Proving the ground-state spin of a seven-site cluster with 10 bonds as the repulsion varies

The seven sites have one orbital each, and the 10 bonds are 1–2–3–4–5–6, 1–7, 2–4, 3–6, 3–7 and 4–7. The Hamiltonian is H = −t Σ hᵢⱼ + U Σ nᵢ↑nᵢ↓, where hᵢⱼ = Σσ (c†ᵢσ cⱼσ + h.c.) hops along a bond. Here t = −1, so energies are in units of |t|.

E(S) is the finite model's lowest energy with eight electrons and total spin S. Which spin is lowest at each point of 6 ≤ U ≤ 24?

Lower bounds are rounded down, intervals where the spin is proved are rounded inwards, and those that contain a crossing outwards. Percentages come from the printed intervals.

The one-electron levels are −2.249, −2, 0 (three times), 1.146 and 3.103, so eight free electrons leave an open shell, with four in the three orbitals at 0. Values on a grid prove nothing in between, but each E is a minimum of functions linear in U, and so is concave. It therefore lies above the chord through any two lower bounds, between their points, and below the straight line ⟨H(U)⟩ of any one trial state, whose slope is that state's number of doubly occupied sites. The lower bounds below come from verified Cholesky factorizations (the numbers of multiplets are 490 for S = 0 and 588 for S = 1; 1.9 s in all), and the lines from the lowest state at each point, rounded upwards.

U | E(0) ≥ | line above E(0) | E(1) ≥ | line above E(1) | other spins ≥
6 | 0.9669 | −6.6229 + 1.265U | 1.0328 | −6.4983 + 1.2553U | 1.2890
8 | 3.4095 | −6.0663 + 1.1845U | 3.4531 | −5.9274 + 1.1726U | 3.6641
10 | 5.7250 | −5.6219 + 1.1347U | 5.7448 | −5.4857 + 1.1231U | 5.9211
11.5 | 7.4069 | −5.3473 + 1.1091U | 7.4097 | −5.2196 + 1.0983U | 7.5645
12 | 7.9596 | −5.2651 + 1.1021U | 7.9571 | −5.141 + 1.0916U | 8.1054
13 | 9.0554 | −5.113 + 1.0899U | 9.0427 | −4.9967 + 1.08U | 9.1789
16 | 12.2827 | −4.7375 + 1.0638U | 12.2429 | −4.6476 + 1.0557U | 12.3492
20 | 16.4881 | −4.1273 + 1.0308U | 16.4248 | −4.3173 + 1.0372U | 16.5020
24 | 20.5911 | −3.9261 + 1.0216U | 20.5501 | −4.0834 + 1.0264U | 20.6062

The lines above E(1) from U = 20 and 24 meet at U ≈ 21.6574, at a height of 18.1458. The nearest rival chord, under E(0), is at 18.1882 there and clears both ends too, so S = 1 on that whole interval. Between U = 11.5 and 12, the chord under E(1) minus the line −5.3473 + 1.1091U above E(0) goes from 0.00235 to −0.0048, which gives S = 0 from 11.5 up to 11.66. Between U = 12 and 11.5, the chord under E(0) minus the line −5.141 + 1.0916U above E(1) goes from 0.0014 to −0.0055, which gives S = 1 from 12 down to 11.90. The points were chosen one at a time, each near the middle of a long stretch that was still open. Using every interval's chords and the lines from its two ends, they decide this much:

point added | proved | share of the range left open
6 and 24 | S = 0 on (6, 6.36); S = 1 on (23.36, 24) | 94%
16 | S = 0 on (6, 6.45); S = 1 on (15.49, 18.27) and (20.64, 24) | 63%
12 | S = 0 on (6, 6.59); S = 1 on (11.99, 12.12), (14.45, 18.27) and (20.64, 24) | 56%
8 | S = 0 on (6, 8.74); S = 1 on (11.97, 12.12), (14.45, 18.27) and (20.64, 24) | 44%
10 | S = 0 on (6, 10.69); S = 1 on (11.95, 12.12), (14.45, 18.27) and (20.64, 24) | 33%
20 | S = 0 on (6, 10.69); S = 1 on (11.95, 12.12) and (14.45, 24) | 20%
13 | S = 0 on (6, 10.69); S = 1 on (11.95, 24) | 7.0%
11.5 | S = 0 on (6, 11.66); S = 1 on (11.9, 24) | 1.3%

The singlet and the triplet cross somewhere in 11.66 ≤ U ≤ 11.90. At U = 12 their lines' slopes are 1.1021 and 1.0916, so raising U favours the triplet.